Raising a lower bound a few operators at a time: two C–N σ bonds of diaminocarbene with its N1–C and C–N3 bonds stretched to 2.60 Å, with one electron removed

Diaminocarbene (CH₄N₂, SMILES N[C]N, with its heavy atoms numbered from the left), with its N1–C and C–N3 bonds stretched from 1.33 to 2.60 Å. We keep 4 electrons in 4 localized RHF/cc-pVDZ orbitals, and freeze the other 20. Filled in the mean field: 1 = σ(N1–C), 2 = σ(C–N3). Empty: 3 = σ*(N1–C), 4 = σ*(C–N3).

Let a_p and b_p remove an up and a down electron from orbital p, and E_pq = a_p†a_q + b_p†b_q. Then H = Σ h_pq E_pq + ½ Σ (pq|rs) (E_pq E_rs − δ_qr E_ps) is defined by these rounded integrals, with h_pq = h_qp and (pq|rs) = (qp|rs) = (rs|pq). Any others are set to zero. That can drop small repulsion integrals, apart from their mean field, which we add to h. With that and the rounding, this H is only a model of the active space. Energies are in millihartree.
h11 = −1260, h22 = −1260, h33 = −1198, h44 = −1198, h12 = −6, h13 = 92, h14 = −3, h23 = 3, h24 = −92, h34 = 7
(11|11) = 431, (11|22) = 222, (11|33) = 432, (11|44) = 266, (22|22) = 431, (22|33) = 266, (22|44) = 432, (33|33) = 481, (33|44) = 332, (44|44) = 481
(12|12) = 5, (13|13) = 181, (14|14) = 8, (23|23) = 8, (24|24) = 181, (34|34) = 14
(11|12) = 2, (11|13) = 56, (11|14) = −4, (11|23) = −7, (11|24) = 77, (22|12) = 2, (22|13) = −77, (22|14) = 7, (22|23) = 4, (22|24) = −56, (33|12) = 4, (33|13) = −7, (33|14) = −3, (33|23) = −6, (33|24) = 109, (33|34) = 5, (44|12) = 4, (44|13) = −109, (44|14) = 6, (44|23) = 3, (44|24) = 7, (44|34) = 5
(12|13) = −8, (12|14) = 5, (12|23) = −5, (12|24) = 8, (12|34) = −7, (13|14) = −6, (13|24) = −51, (13|34) = −7, (14|23) = −7, (14|34) = −9, (23|24) = −6, (23|34) = 9, (24|34) = 7

Here we take one electron away, and keep the same orbitals and geometry.

E₀ is the lowest energy of this finite-basis H for 3 electrons with total spin 1/2. ⟨H⟩ is linear in the moments γ_pq = ⟨E_pq⟩ and Γ(pq|rs) = ⟨E_pq E_rs⟩ − δ_qr γ_ps, the spin-free one- and two-electron reduced density matrices (RDMs). As H is real, we can take the state to be real, with γ_pq = γ_qp and Γ(pq|rs) = Γ(rs|pq) = Γ(qp|sr). Minimizing ⟨H⟩ over all values of the moments that meet a chosen set of necessary conditions is a semidefinite program, and gives a lower bound (the variational 2-RDM method, or bootstrap).

Our operators are the excitations E_pq, the triplet excitations M_pq = √6 b_p†a_q, the singlet pairs S_pq = b_q a_p + b_p a_q, the triplet pairs T_pq = √6 a_q a_p, the hole pairs S† and T†, and c_p = √2 a_p and c†. The square roots only clear fractions. Averaging a state over all directions of its spin leaves γ and Γ unchanged, so we always do so, for trial states too. Then γ and Γ determine the averages of our operators' products. Normal ordering gives
⟨E_pq†E_rs⟩ = δ_pr γ_qs + Γ(qp|rs)
⟨M_pq†M_rs⟩ = 3δ_pr γ_qs − Γ(qp|rs) − 2Γ(qs|rp)
⟨S_pq†S_rs⟩ = Γ(pr|qs) + Γ(ps|qr)
⟨T_pq†T_rs⟩ = Γ(pr|qs) − Γ(ps|qr)
For holes, add 2δ_pq w_rs + 2δ_rs w_pq − δ_ps w_rq − δ_rq w_ps to each Γ(pq|rs), where w = δ − γ.

The N-representability conditions that we impose are:
- Sum rules, two for the number of electrons and one for the total spin: Σ γ_pp = 3, Σ_r Γ(pq|rr) = 2γ_pq and Σ Γ(pq|qp) = 0.
- Box bounds: 0 ≤ γ_pp ≤ 2, 0 ≤ Γ(pp|qq) ≤ 4, and any other γ is within ±1 and Γ within ±2.
- ⟨A†A⟩ ≥ 0 for each single operator A above.
- The square O†O has ⟨O†O⟩ ≥ 0 for every real combination O of the operators in a chosen basis, so that their moment matrix ⟨A†B⟩ is positive semidefinite. It has a block for each type of operator, and the constant 1 counts as type E. Complete blocks give the P (S, T), Q (S†, T†) and G (E, M) conditions.

This H is small enough to diagonalize, so we do that first. To make a trial state, we take the main kets of the exact lowest state, and optimize and round their amplitudes. This trial state, which we don't normalize, gives an upper bound. In its kets, pq creates the singlet pair a_p†b_q† + a_q†b_p†, pp creates a_p†b_p†, and a lone p creates a_p†.
ψ = 50|11 2⟩ − 50|22 1⟩ − 23|33 2⟩ + 23|44 1⟩ − 22|11 4⟩ − 22|22 3⟩ + 10|33 4⟩ + 10|44 3⟩ + 7|14 2⟩ + 7|23 1⟩ − 6|13 2⟩ − 6|24 1⟩ − 6|34 1⟩ + 6|34 2⟩ + 2|11 3⟩ + 2|13 4⟩ + 2|22 4⟩ − 2|24 3⟩
Its energy is U ≈ −3064.018. The orbitals hold 1.21, 1.21, 0.29 and 0.29 electrons. By the gap we mean U minus the lower bound, and by a gain or loss a rise or fall of the lower bound. We also solve with complete blocks beforehand, and use that bound and E₀ to judge our progress and decide when to stop.

We start with the operators that come nearest to annihilating ψ, those whose ⟨A†A⟩ in ψ is under 0.1 times its average over all states with this number and spin:
Block T: T13, T24
The bound is then −6958.

At each step we look for single operators or small groups that would rule out the current minimizer, and shortlist them, mainly by cheap estimates that use ψ. We try each candidate by solving again, and keep the one that raises the bound most per operator. Those that we show or work through are picked afterwards: the winner, and a sample that favours large gains and violations. Choices are made before rounding, and ties or very near ties are broken arbitrarily. Gains, losses and computed bounds follow from the rounded gaps, so a very small gain or loss shows as zero. Moments, matrix entries, weights and other diagnostics are each rounded from unrounded values, so they can disagree in the last digits, or show as zero when small. Numbers are computed in floating point unless they are called proved. Proved bounds are rounded outwards, and the windows between them come from the printed numbers. By the minimizer we mean the optimal moments, taken near their analytic centre if they aren't unique.

The dual solution is a certificate: it writes ⟨H⟩ as the bound plus nonnegative terms, such as weighted squares. A term's slack is its value in ψ, so the slacks add up to the gap and show where the bound, or ψ, falls short. In a tight certificate, an operator's square can therefore have a large weight only if the operator nearly annihilates ψ. A certificate's split into squares isn't unique, so squares that we quote in different places can come from different splits.

Step 1. The gap is 3894. We try 22 candidates, and show 11.
(a) The minimizer has Γ(12|33) = −2 (−0.01 in ψ; coefficient 8 in ⟨H⟩, counting every term with this moment), Γ(11|33) = 0.5, Γ(13|31) = −0.5, Γ(13|32) = 0, Γ(22|33) = 0.5 and Γ(23|32) = 0. For O = T23 + 0.9 T13,
⟨O†O⟩ = [Γ(22|33) − Γ(23|32)] + 0.81[Γ(11|33) − Γ(13|31)] + 1.8[Γ(12|33) − Γ(13|32)] = 0.50 + 0.81 − 3.60 = −2.29, against 0.53 in ψ.
Adding T23 would constrain Γ(23|42) and Γ(12|33), whose box-bound terms have slack 24 + 4 = 28. It gains 0.
(b) The minimizer has Γ(24|34) = −2 (0.09 in ψ; coefficient 14 in ⟨H⟩) and Γ(14|22) = −2 (0.09 in ψ; coefficient 14 in ⟨H⟩). For A = M21, B = M24 and C = M43,
⟨A†A⟩ = 3γ11 − 2Γ(11|22) − Γ(12|21) = 0
⟨A†B⟩ = 3γ14 − Γ(12|24) − 2Γ(14|22) = 6, ⟨B†B⟩ = 3γ44 − 2Γ(22|44) − Γ(24|42) = 1
⟨A†C⟩ = −Γ(12|43) − 2Γ(13|42) = −6, ⟨B†C⟩ = −3Γ(24|34) = 6, ⟨C†C⟩ = 3γ33 − 2Γ(33|44) − Γ(34|43) = 1.5
So O = A − 0.9B + 0.9C has ⟨O†O⟩ = −29, against 2.4 in ψ.
Adding M21, M24 and M43 would constrain Γ(13|42), Γ(12|24), Γ(24|34), Γ(12|43) and Γ(14|22), whose box-bound terms have slack 199 + 32 + 29 + 27 + 23 = 310. They gain 149.
(c) The minimizer has Γ(24|44) = 2 (−0.07 in ψ; coefficient 14 in ⟨H⟩), Γ(22|24) = 2 (0.15 in ψ; coefficient −112 in ⟨H⟩), Γ(24|24) = −2 (−0.34 in ψ; coefficient 181 in ⟨H⟩), Γ(22|22) = 0, Γ(22|44) = 0.5, Γ(24|42) = −0.5 and Γ(44|44) = 0. For O = S22 − S24 + S44,
⟨O†O⟩ = 2Γ(22|22) + [Γ(22|44) + Γ(24|42)] + 2Γ(44|44) − 4Γ(22|24) + 4Γ(24|24) − 4Γ(24|44) = 0.00 + 0.00 + 0.00 − 8.00 − 8.00 − 8.00 = −24.00, against 0.2 in ψ.
Adding S22, S24 and S44 would constrain Γ(22|24), Γ(24|24) and Γ(24|44), whose box-bound terms have slack 378 + 300 + 161 = 839. They gain 962.
Gains from other candidates: E13, E24 and E42 → 627; M11 and M13 → 173; M12, M24 and M43 → 100; M14, M23 and M33 → 102; M14, M23 and M44 → 102; S11 and S13 → 408; S22† and S24† → 286; T14 → 0.
We keep S22, S24 and S44. To see why S44 and S22 go together, note that S44|44 1⟩ = S22|22 1⟩. These kets have amplitudes 23 and −50 in ψ, so they cancel in S44 + 0.46 S22. Its square averages to 0.0004 in ψ, against 0.32 for S44 alone. The new certificate has S22 in the square of S24 − 0.68 S44 − 0.57 S22, with weight 117, and its cross terms with S22 supply all of the coefficient 181 of Γ(24|24) in ⟨H⟩.

Step 2. The gap is 2932. We try 22 candidates, and show 11.
(a) The minimizer has Γ(23|43) = −2 (0.01 in ψ; coefficient 18 in ⟨H⟩), Γ(22|44) = 0.13, Γ(24|42) = 0.13 and Γ(33|33) = 0. For O = S24 + S33,
⟨O†O⟩ = [Γ(22|44) + Γ(24|42)] + 2Γ(33|33) + 4Γ(23|43) = 0.26 + 0.00 − 8.00 = −7.74, against 0.40 in ψ.
Adding S33 would constrain Γ(23|43), Γ(34|34) and Γ(23|23), whose box-bound terms have slack 36 + 28 + 16 = 80. It gains 80.
(b) The minimizer has Γ(14|44) = −2 (0.07 in ψ; coefficient 12 in ⟨H⟩), Γ(14|34) = 2 (−0.01 in ψ; coefficient −18 in ⟨H⟩), Γ(13|41) = 2 (0.00 in ψ; coefficient −12 in ⟨H⟩), Γ(11|33) = 0, Γ(11|34) = 1, Γ(11|44) = 0.13, Γ(13|31) = 0, Γ(14|41) = −0.13 and Γ(44|44) = 0.25. For O = S13 − S14 − S44,
⟨O†O⟩ = [Γ(11|33) + Γ(13|31)] + [Γ(11|44) + Γ(14|41)] + 2Γ(44|44) − 2[Γ(11|34) + Γ(13|41)] − 4Γ(14|34) + 4Γ(14|44) = 0.00 + 0.00 + 0.50 − 6.00 − 8.00 − 8.00 = −21.50, against 1.0 in ψ.
Adding S13 and S14 would constrain Γ(14|34), Γ(12|42), Γ(12|34), Γ(14|32) and 4 more, whose box-bound terms have slack 36 + 30 + 28 + 28 + 66 = 188. They gain 180, and separately they gain 112 and 48.
(c) The minimizer has Γ(12|14) = −2 (−0.02 in ψ; coefficient 10 in ⟨H⟩), Γ(13|13) = −2 (−0.34 in ψ; coefficient 181 in ⟨H⟩) and Γ(11|11) = 0. For O = S11 + S24 + S33,
⟨O†O⟩ = 2Γ(11|11) + [Γ(22|44) + Γ(24|42)] + 2Γ(33|33) + 4Γ(12|14) + 4Γ(13|13) + 4Γ(23|43) = 0.00 + 0.26 + 0.00 − 8.00 − 8.00 − 8.00 = −23.74, against 0.5 in ψ.
Adding S11 and S33 would constrain Γ(13|13), Γ(23|43), Γ(34|34), Γ(12|14) and 3 more, whose box-bound terms have slack 300 + 36 + 28 + 20 + 42 = 426. They gain 488, and separately they gain 46 and 80.
Gains from other candidates: E13 and E31 → 314; M11 and M13 → 261; M13 and M31 → 309; S11 → 46; S12 and S23 → 163; S13 → 112; S14 → 48; S11† and S13† → 202.
We keep S11 and S33. Note that S33|33 2⟩ = S11|11 2⟩. These kets have amplitudes −23 and 50 in ψ, so they cancel in S33 + 0.46 S11. Its square averages to 0.0004 in ψ, against 0.32 for S33 alone. The new certificate has S11 in the square of S33 + 0.84 S11 + 0.06 S24 + 0.04 S44 + …, with weight 54, and its cross terms with S11 supply all of the coefficient 181 of Γ(13|13) in ⟨H⟩.

Step 3. The gap is 2444. We try 22 candidates, and show 10.
Slack in each block or other part of the certificate, leaving out any that rounds to zero: box bounds 2366, single operators 55, S 23.
Terms with most slack, taking at most one from each block: 204(2 + Γ(11|13)) has 378; 126(2 − Γ(13|44)) has 244.
(a) The minimizer has Γ(11|13) = −2 (−0.15 in ψ; coefficient 112 in ⟨H⟩), Γ(11|11) = 0.00, Γ(11|33) = 0.00 and Γ(13|31) = 0.00. For O = S11 + S13,
⟨O†O⟩ = 2Γ(11|11) + [Γ(11|33) + Γ(13|31)] + 4Γ(11|13) = 0.00 + 0.00 − 8.00 = −8.00, against 1.0 in ψ.
Adding S13 would constrain Γ(11|13), Γ(13|33), Γ(14|34), Γ(12|34) and 2 more, whose box-bound terms have slack 378 + 161 + 36 + 28 + 48 = 651. It gains 795.
(b) The minimizer has Γ(12|13) = 2 (0.16 in ψ; coefficient −16 in ⟨H⟩) and Γ(14|33) = 2 (−0.01 in ψ; coefficient −6 in ⟨H⟩). For A = M13, B = M21 and C = M43,
⟨A†A⟩ = 3γ33 − 2Γ(11|33) − Γ(13|31) = 0.00
⟨A†B⟩ = −3Γ(12|13) = −6, ⟨B†B⟩ = 3γ11 − 2Γ(11|22) − Γ(12|21) = 0.13
⟨A†C⟩ = −Γ(13|34) − 2Γ(14|33) = −6, ⟨B†C⟩ = −Γ(12|43) − 2Γ(13|42) = −6, ⟨C†C⟩ = 3γ33 − 2Γ(33|44) − Γ(34|43) = 0.00
So O = A + B + C has ⟨O†O⟩ = −36, against 2.0 in ψ.
Adding M13, M21 and M43 would constrain Γ(13|42), Γ(12|13), Γ(13|34), Γ(12|43) and Γ(14|33), whose box-bound terms have slack 199 + 30 + 28 + 27 + 18 = 302. They gain 172.
(c) The minimizer has γ11 = 1.00, γ13 = 0 and γ33 = 0.00. For O = E13 + 0.8 E11,
⟨O†O⟩ = [γ33 + Γ(13|31)] + 0.64[γ11 + Γ(11|11)] + 1.6[γ13 + Γ(11|13)] = 0.00 + 0.64 − 3.20 = −2.56, against 1.5 in ψ.
Adding E11 and E13 would constrain Γ(11|13), whose box-bound term has slack 378. They gain 157.
Gains from other candidates: E13 and E44 → 229; M11 and M13 → 261; M41 and M43 → 94; S12 → 61; S34 → 134; S11† and S13† → 202; T14 → 0.
We keep S13, which takes a singlet pair from σ(N1–C) and σ*(N1–C). Note that S13|13 2⟩ = S11|11 2⟩ and S13|23 1⟩ = −0.5 S11|11 2⟩. In ψ, |13 2⟩, |23 1⟩ and |11 2⟩ have amplitudes −6, 7 and 50, so they cancel in S13 + 0.19 S11. Its square averages to 0.00091 in ψ, against 0.058 for S13 alone. The new certificate has S13 in the square of S13 + 0.38 S11 + 0.2 S33 − 0.03 S44 + …, with weight 176, and its cross terms with S13 supply all of the coefficient −18 of Γ(14|34) in ⟨H⟩.

Step 4. The gap is 1649. We try 22 candidates, and show 11.
(a) The minimizer has Γ(13|14) = 2 (0.11 in ψ; coefficient −12 in ⟨H⟩), Γ(23|24) = 2 (0.11 in ψ; coefficient −12 in ⟨H⟩), Γ(11|11) = 0.79, Γ(12|12) = −0.79, Γ(22|22) = 0.79, Γ(33|44) = 0 and Γ(34|43) = 0. For O = S34 − 0.7 S11 − 0.7 S22,
⟨O†O⟩ = [Γ(33|44) + Γ(34|43)] + 0.98Γ(11|11) + 0.98Γ(22|22) − 2.8Γ(13|14) − 2.8Γ(23|24) + 1.96Γ(12|12) = 0.00 + 0.77 + 0.77 − 5.60 − 5.60 − 1.55 = −11.21, against 0.9 in ψ.
Adding S34 would constrain Γ(13|34), Γ(24|43), Γ(13|14), Γ(23|24) and 4 more, whose box-bound terms have slack 28 + 28 + 23 + 23 + 75 = 177. It gains 180.
(b) The minimizer has Γ(23|33) = 2 (−0.07 in ψ; coefficient −12 in ⟨H⟩), Γ(22|33) = 0, Γ(23|32) = 0 and Γ(33|33) = 0.10. For O = S23 − S33,
⟨O†O⟩ = [Γ(22|33) + Γ(23|32)] + 2Γ(33|33) − 4Γ(23|33) = 0.00 + 0.20 − 8.00 = −7.80, against 0.77 in ψ.
Adding S23 would constrain Γ(12|13), Γ(24|34), Γ(23|42), Γ(22|23) and 2 more, whose box-bound terms have slack 30 + 29 + 24 + 20 + 23 = 126. It gains 118.
(c) The minimizer has Γ(13|43) = 2 (−0.09 in ψ; coefficient −14 in ⟨H⟩), Γ(11|44) = 0 and Γ(14|41) = 0. For O = S14 − S33,
⟨O†O⟩ = [Γ(11|44) + Γ(14|41)] + 2Γ(33|33) − 4Γ(13|43) = 0.00 + 0.20 − 8.00 = −7.80, against 0.84 in ψ.
Adding S14 would constrain Γ(12|42), Γ(13|43), Γ(13|41), Γ(11|14) and 2 more, whose box-bound terms have slack 30 + 29 + 24 + 20 + 23 = 126. It gains 118.
Gains from other candidates: E13 and E24 → 183; M13 and M44 → 54; M14 and M32 → 62; S12 → 119; S14† and S23† → 49; T14 → 0; T23 → 0; T12†, T14† and T23† → 90.
We keep S34, which takes a singlet pair from σ*(N1–C) and σ*(C–N3). Note that S34|34 1⟩ = S22|22 1⟩ and S34|13 4⟩ = −0.5 S22|22 1⟩. In ψ, |34 1⟩, |13 4⟩ and |22 1⟩ have amplitudes −6, 2 and −50, so they cancel in S34 − 0.14 S22. Its square averages to 0.041 in ψ, against 0.074 for S34 alone. The new certificate has S34 in the square of S34 − 0.56 S13 + 0.56 S24 − 0.24 S22 + …, with weight 12, and its cross terms with S34 supply all of the coefficient 14 of Γ(24|43) in ⟨H⟩.

Step 5. The gap is 1469. We try 22 candidates, and show 12.
(a) The minimizer has Γ(14|43) = 2 (−0.04 in ψ; coefficient −18 in ⟨H⟩), Γ(13|44) = 2 (0.06 in ψ; coefficient −218 in ⟨H⟩), Γ(11|44) = 0, Γ(14|41) = 0, Γ(33|44) = 0 and Γ(34|43) = 0. For O = S14 − S34,
⟨O†O⟩ = [Γ(11|44) + Γ(14|41)] + [Γ(33|44) + Γ(34|43)] − 2[Γ(13|44) + Γ(14|43)] = 0.00 + 0.00 − 8.00 = −8.00, against 0.21 in ψ.
Adding S14 would constrain Γ(13|44), Γ(14|43), Γ(12|42), Γ(13|43) and 4 more, whose box-bound terms have slack 124 + 37 + 30 + 29 + 65 = 285. It gains 169.
(b) The minimizer has Γ(23|34) = −2 (0.04 in ψ; coefficient 18 in ⟨H⟩), Γ(24|33) = −2 (−0.06 in ψ; coefficient 218 in ⟨H⟩), Γ(22|33) = 0 and Γ(23|32) = 0. For O = S23 + S34,
⟨O†O⟩ = [Γ(22|33) + Γ(23|32)] + [Γ(33|44) + Γ(34|43)] + 2[Γ(23|34) + Γ(24|33)] = 0.00 + 0.00 − 8.00 = −8.00, against 0.21 in ψ.
Adding S23 would constrain Γ(24|33), Γ(23|34), Γ(12|13), Γ(24|34) and 4 more, whose box-bound terms have slack 124 + 37 + 30 + 29 + 65 = 285. It gains 169.
Gains from other candidates: E13 and E24 → 183; M11, M14 and M24 → 60; M12 and M34 → 75; M13, M42 and M44 → 155; M21 and M43 → 75; M22 and M23 → 42; M23 and M41 → 62; M23 and M43 → 112; S14† and S23† → 49; T14 → 14.
We keep S14, which takes a singlet pair from σ(N1–C) and σ*(C–N3). Note that S14|14 2⟩ = S11|11 2⟩ and S14|24 1⟩ = −0.5 S11|11 2⟩. In ψ, |14 2⟩, |24 1⟩ and |11 2⟩ have amplitudes 7, −6 and 50, so they cancel in S14 − 0.2 S11. Its square averages to 0.088 in ψ, against 0.18 for S14 alone. The new certificate has S14 in the square of S14 − 0.51 S34 − 0.34 S13 − 0.23 S11 + …, with weight 18, and its cross terms with S14 supply all of the coefficient −18 of Γ(14|43) in ⟨H⟩.

Step 6. The gap is 1300. We try 22 candidates, and show 8.
Terms with most slack: 102(2 − Γ(13|42)) has 199; 102(2 − Γ(13|24)) has 196.
(a) The minimizer has Γ(23|34) = −2 (0.04 in ψ; coefficient 18 in ⟨H⟩), Γ(24|33) = −2 (−0.06 in ψ; coefficient 218 in ⟨H⟩), Γ(22|33) = 0.00, Γ(23|32) = 0.00, Γ(33|44) = 0.00 and Γ(34|43) = 0.00. For O = S23 + S34,
⟨O†O⟩ = [Γ(22|33) + Γ(23|32)] + [Γ(33|44) + Γ(34|43)] + 2[Γ(23|34) + Γ(24|33)] = 0.00 + 0.00 − 8.00 = −8.00, against 0.21 in ψ.
Adding S23 would constrain Γ(13|42), Γ(24|33), Γ(23|34), Γ(12|13) and 6 more, whose box-bound terms have slack 199 + 124 + 37 + 30 + 121 = 511. It gains 248.
(b) The minimizer has Γ(13|42) = 2 (0.05 in ψ; coefficient −102 in ⟨H⟩), Γ(12|43) = 2 (0.09 in ψ; coefficient −14 in ⟨H⟩), γ22 = 1.59, γ44 = 0.19, Γ(11|22) = 1.89 and Γ(12|21) = −1.11. For O = M34 + 0.9 M12,
⟨O†O⟩ = [3γ44 − 2Γ(33|44) − Γ(34|43)] + 0.81[3γ22 − 2Γ(11|22) − Γ(12|21)] − 1.8[Γ(12|43) + 2Γ(13|42)] = 0.57 + 1.70 − 10.80 = −8.53, against 1.8 in ψ.
Adding M12 and M34 would constrain Γ(13|42) and Γ(12|43), whose box-bound terms have slack 199 + 27 = 226. They gain 76.
Gains from other candidates: E13 and E24 → 184; M13, M22 and M23 → 63; M21 and M43 → 78; S12 → 157; S12† and S34† → 49; T34 → 1.
We keep S23, which takes a singlet pair from σ(C–N3) and σ*(N1–C). The new certificate has S23 in the square of S23 + 0.74 S34 − 0.33 S14 − 0.29 S24 + …, with weight 21, and its cross terms with S23 supply all of the coefficient −14 of Γ(12|43) in ⟨H⟩.

In tables, O combines the new operators, and perhaps some already in the basis, so that its square has a negative average at the minimizer.

Step 7. The gap is 1052. We try 22 candidates, and show 10.
Slack by part: box bounds 1001, single operators 41, S 9, T 1.
The off-diagonal moments that lower the minimizer's energy most, relative to ψ, are Γ(13|44) = 2 (0.06 in ψ; coefficient −218 in ⟨H⟩), Γ(24|33) = −2 (−0.06 in ψ; coefficient 218 in ⟨H⟩), Γ(13|42) = 2 (0.05 in ψ; coefficient −102 in ⟨H⟩) and Γ(13|24) = 2 (0.08 in ψ; coefficient −102 in ⟨H⟩).
add | O | ⟨O†O⟩ | in ψ | gain
E12, E13, E42 | E12 − E13 + 0.7 E42 | −10 | 1.7 | 211
E24, E31 | E24 − 0.7 E31 | −1.9 | 0.79 | 140
M14, M32 | M14 + 0.7 M32 | −6.3 | 1.6 | 67
S12 | S12 − 0.8 S11 − 0.8 S22 | −12 | 0.5 | 180
S12†, S34† | S12† − 0.8 S34† | −5.3 | 0.88 | 51
S22†, S24† | S22† − 0.9 S24† | −3.8 | 0.20 | 82
T14 | T14 + T24 | −7.7 | 0.54 | 4
T14, T23, T34 | T14 + T23 − T34 | −24 | 0.6 | 409
T23 | T13 + T23 | −7.7 | 0.54 | 4
T12†, T14†, T23† | T12† − 0.9 T14† − 0.9 T23† | −21 | 4.4 | 237
We keep S12, which takes a singlet pair from σ(N1–C) and σ(C–N3).

Step 8. The gap is 872. We try 22 candidates, and show 8.
Terms with most slack: 88(2 − Γ(13|42)) has 172; 87(2 − Γ(13|24)) has 167; 104(1 − γ13) has 93.
add | O | ⟨O†O⟩ | in ψ | gain
E13, E24 | E13 − E24 | −3.6 | 0.51 | 158
M12, M14, M34 | M14 + 0.9 M34 + 0.8 M12 | −9.5 | 1.5 | 185
S11†, S13† | S11† + 0.9 S13† | −3.8 | 0.20 | 72
T12 | T13 + 0.7 T12 | −4.1 | 0.93 | 19
T12, T14, T23, T34 | T34 − 0.9 T14 − 0.9 T23 − 0.4 T12 | −24 | 0.1 | 824
T14, T23, T34 | T14 + T23 − T34 | −24 | 0.6 | 460
T34 | T13 − T34 | −8.0 | 0.16 | 22
T12†, T13†, T34† | T12† + T13† − 0.8 T34† | −15 | 5.2 | 81
We keep T12, T14, T23 and T34.

Step 9. The gap is 48.1. We try 24 candidates, and show 7.
Gains from some candidates: E11 and E22 → 1.6; M12, M21 and M22 → 0.0; M33 and M43 → 0.1; M33 and M44 → 0.0; M34 and M44 → 0.1; S11† and S22† → 0.1; S22† and S34† → 0.1.
A larger group can help where its members can't. So when progress is slow, we may also add many of a block's operators at once, and repeatedly drop those that the certificate needs least. Of the groups along the way that are small enough for one step (never over 14) and keep over 15% of the gain that the pruning starts with, we take the one that gains most per operator. Blocks that are hardly violated or lack fewer than four operators are left out. A dash means that the operators added gain too little to be worth pruning, or that pruning left no such group.
block | lowest eigenvalue if complete | missing operators | gain from all | group left by pruning | its gain | per operator
E | −0.67 | 17 | 40.0 | 1, E11, E13, E22, E24, E31, E42, E44 | 34.1 | 4.3
M | −1.5 | 16 | 3.2 | M12, M14, M21, M23, M33, M34, M43, M44 | 2.1 | 0.26
S† | −0.76 | 10 | 9.7 | S11†, S14†, S22†, S23†, S33†, S34†, S44† | 9.0 | 1.3
T† | −0.60 | 6 | 0.1 | – | – | –
We keep the constant, E11, E13, E22, E24, E31, E42 and E44.

If a square averages to −v at the minimizer, forcing it up to zero should raise the bound by about kv²/2, where k is its stiffness. A new operator often gains more than that, since it allows other squares too. One extra solve gives the stiffness of every square: 1/k = gᵀ(∇²Φ)⁻¹g, where g is the gradient of that average with respect to the independent moments, and Φ = −μ Σ log det is the interior-point solver's barrier, summed over the blocks and scalar inequalities, at the central path's point with μ = gap/200. These estimates can be a poor guide, so we leave them out at steps where box bounds account for much of the gap.

Step 10. The gap is 13.98. We try 17 candidates, and show 9.
Slack by part: E 6.0, S 4.1, T 3.9.
Terms with most slack: the square of E22 + 0.66 E44 − 0.56 E13 − 0.99 + … with weight 67 has 4.7; the square of S13 − S24 − 0.66 S33 − 0.66 S44 + … with weight 15 has 3.9; the square of T14 − T23 − 0.36 T13 + 0.36 T24 with weight 3.8 has 3.6.
(a) The minimizer has Γ(12|12) = −0.34 (−0.02 in ψ; coefficient 5 in ⟨H⟩) and Γ(12|21) = −0.91 (−0.69 in ψ; coefficient 5 in ⟨H⟩). For A = E12, B = E21, C = E34 and D = E43,
⟨A†A⟩ = γ22 + Γ(12|21) = 0.35
⟨A†B⟩ = Γ(12|12) = −0.340, ⟨B†B⟩ = γ11 + Γ(12|21) = 0.35
⟨A†C⟩ = Γ(12|43) = 0.17, ⟨B†C⟩ = Γ(12|34) = 0.02, ⟨C†C⟩ = γ44 + Γ(34|43) = 0.30
⟨A†D⟩ = Γ(12|34) = 0.02, ⟨B†D⟩ = Γ(12|43) = 0.17, ⟨C†D⟩ = Γ(34|34) = −0.03, ⟨D†D⟩ = γ33 + Γ(34|43) = 0.30
So O = A + B − 0.5C − 0.5D has ⟨O†O⟩ = −0.23, against 1.0 in ψ.
Adding E12, E21, E34 and E43 would give the enlarged matrix the lowest eigenvalue −0.28, whose eigenvector's square has stiffness 8.6, which suggests a gain of 0.34. They gain 2.22.
(b) The minimizer has Γ(12|12) = −0.34 (−0.02 in ψ; coefficient 5 in ⟨H⟩), γ11 = 1.25, γ22 = 1.25, Γ(11|11) = 0.66 and Γ(22|22) = 0.66. For O = S11† + S22†,
⟨O†O⟩ = [4 − 4γ11 + 2Γ(11|11)] + [4 − 4γ22 + 2Γ(22|22)] + 4Γ(12|12) = 0.32 + 0.32 − 1.36 = −0.72, against 1.2 in ψ.
Adding S11† and S22† would give eigenvalue −0.37 and stiffness 1.6, so we expect 0.11. They gain 0.05. The new minimizer satisfies this square mainly by moving Γ(12|12) from −0.34 to −0.15.
Gains from other candidates: E12 and E21 → 0.16; E12, E21 and E34 → 0.99; E12, E21 and E43 → 0.99; E14 → 0.33; E23 → 0.33; M12, M14, M21 and M23 → 0.00; S11†, S22† and S34† → 0.09.
We keep E12, E21, E34 and E43. The new certificate has E12 in the square of E13 + 0.47 E11 − 0.43 E24 − 0.28 E12 + …, with weight 11, and its cross terms with E12 supply 2.5 of the coefficient 16 of Γ(12|42) in ⟨H⟩.

Step 11. The gap is 11.76. We try 12 candidates, and show 9.
(a) The minimizer has Γ(34|43) = 0.11 (0.00 in ψ; coefficient 14 in ⟨H⟩), γ33 = 0.24 (0.29 in ψ), γ44 = 0.24 (0.29 in ψ), Γ(33|33) = 0.21, Γ(33|44) = 0.14 and Γ(44|44) = 0.21. For O = M33 + M44,
⟨O†O⟩ = [3γ33 − 3Γ(33|33)] + [3γ44 − 3Γ(44|44)] − 2[Γ(33|44) + 2Γ(34|43)] = 0.09 + 0.09 − 0.72 = −0.54, against 0.65 in ψ.
Adding M33 and M44 would give eigenvalue −0.26 and stiffness 31, so we expect 1.0. They gain 0.96.
(b) The minimizer has Γ(12|21) = −1.16 (−0.69 in ψ; coefficient 5 in ⟨H⟩) and Γ(12|41) = −0.01 (0.22 in ψ; coefficient 10 in ⟨H⟩). For A = E12, B = E14, C = E13 and D = E11,
⟨A†A⟩ = γ22 + Γ(12|21) = 0.104
⟨A†B⟩ = γ24 + Γ(12|41) = −0.070, ⟨B†B⟩ = γ44 + Γ(14|41) = 0.32
⟨A†C⟩ = γ23 + Γ(12|31) = −0.086, ⟨B†C⟩ = γ34 + Γ(13|41) = −0.18, ⟨C†C⟩ = γ33 + Γ(13|31) = 0.25
⟨A†D⟩ = γ12 + Γ(11|12) = 0.26, ⟨B†D⟩ = γ14 + Γ(11|14) = 0.34, ⟨C†D⟩ = γ13 + Γ(11|13) = −0.03, ⟨D†D⟩ = γ11 + Γ(11|11) = 1.93
So O = A + 0.7B + 0.6C − 0.2D has ⟨O†O⟩ = −0.12, against 0.26 in ψ.
Adding E14 would give eigenvalue −0.11 and stiffness 42, so we expect 0.25. It gains 1.20.
(c) The minimizer has Γ(33|34) = −0.115 (−0.05 in ψ; coefficient 10 in ⟨H⟩) and γ33 = 0.240 (0.29 in ψ). For O = M33 − 0.7 M43,
⟨O†O⟩ = [3γ33 − 3Γ(33|33)] + 0.49[3γ33 − 2Γ(33|44) − Γ(34|43)] + 4.2Γ(33|34) = 0.09 + 0.16 − 0.48 = −0.23, against 0.53 in ψ.
Adding M33 and M43 would give eigenvalue −0.15 and stiffness 30, so we expect 0.34. They gain 0.33.
Gains from other candidates: E23 → 1.20; E32 → 1.11; E41 → 1.11; M33, M43 and M44 → 1.07; M34 and M44 → 0.33; S22†, S24† and S44† → 0.26.
We keep E14, which moves an electron from σ*(C–N3) to σ(N1–C).

Step 12. The gap is 10.56. We try 11 candidates, and show 8.
add | lowest eigenvector of the enlarged matrix | eigenvalue −v | eigenvector's square in ψ | k | kv²/2 | gain
E23 | 0.5 E23 + 0.5 E22 − 0.4 E11 − 0.4 E21 + … | −0.066 | 0.058 | 150 | 0.33 | 1.19
E32 | 0.6 E24 − 0.5 E22 − 0.1 E32 + 0.3 + … | −0.011 | 0.029 | 3100 | 0.19 | 1.02
M33, M34, M44 | 0.8 M44 + 0.6 M33 − 0.3 M34 | −0.20 | 0.37 | 20 | 0.40 | 0.39
M33, M43 | 0.8 M33 − 0.5 M43 | −0.080 | 0.35 | 34 | 0.11 | 0.12
M33, M43, M44 | 0.8 M33 + 0.6 M44 − 0.3 M43 | −0.19 | 0.37 | 20 | 0.36 | 0.39
M33, M44 | 0.7 M44 + 0.7 M33 | −0.15 | 0.32 | 27 | 0.30 | 0.29
M34, M44 | 0.8 M44 − 0.5 M34 | −0.084 | 0.34 | 29 | 0.10 | 0.10
S11†, S13†, S33† | 0.8 S11† + 0.5 S13† + 0.2 S33† | −0.026 | 0.065 | 540 | 0.18 | 0.19
We keep E23, which moves an electron from σ*(N1–C) to σ(C–N3). The new certificate has E23 in the square of E22 − 0.66 E24 − 0.38 E11 + 0.18 E23 − 0.92 + …, with weight 65, and its cross terms with E23 supply −9.1 of the coefficient −14 of Γ(11|23) in ⟨H⟩.

With 28 operators added, the bound is −3073.39 and the gap is 9.37. We stop here to keep the program small.

To judge what completing one block would gain, we can add up kv²/2 over the negative eigenvectors that it would have at the last minimizer:
block | lowest eigenvalue | Σ kv²/2 | gain
E | −0.012 | 0.81 | 1.29
M | −0.21 | 0.23 | 0.96
S† | −0.060 | 0.03 | 1.79
T† | 0.72 | 0 | 0.00
Completing every block, which gives all of P, Q and G, would leave a gap of 6.77. Adding the T1 and T2 conditions as well, ⟨O†O + OO†⟩ ≥ 0 for every cubic O, would leave 1.025.

To see which of the first 11 choices still matter, we take each out of the final basis in turn:
operators | gain when added | loss if removed now
S22, S24, S44 | 962 | 71.3
S11, S33 | 488 | 69.3
S13 | 795 | 17.90
S34 | 180 | 25.1
S14 | 169 | 7.60
S23 | 248 | 7.60
S12 | 180 | 17.78
T12, T14, T23, T34 | 824 | 9.30
1, E11, E13, E22, E24, E31, E42, E44 | 34.1 | 38.7
E12, E21, E34, E43 | 2.22 | 4.05
E14 | 1.20 | 1.19

The sum-of-squares certificate for the conditions that we chose, rounded to rational numbers and verified in exact arithmetic, proves E₀ ≥ −3073.39. These are some of its main squares:
weight | operator | slack
110 | S24 − 0.26 S22 − 0.24 S44 − 0.08 S13 + … | 0.2
109 | S13 + 0.26 S11 + 0.25 S33 − 0.07 S44 + … | 0.2
75 | E13 + 0.55 E11 + 0.45 E31 − 0.56 + … | 1.8
72 | E22 − 0.92 E24 + 0.43 E44 − 1.26 + … | 2.9
38 | S44 + 0.55 S22 + 0.17 S33 + 0.12 S11 + … | 0.7
37 | S33 + 0.54 S11 − 0.07 S23 + 0.04 S34 + … | 0.5

With the trial state, we have proved −3073.39 ≤ E₀ ≤ −3064.01, a window of 9.38. Our earlier diagonalization gave E₀ ≈ −3064.70, so the lower bound is off by 8.69 and the upper by 0.69.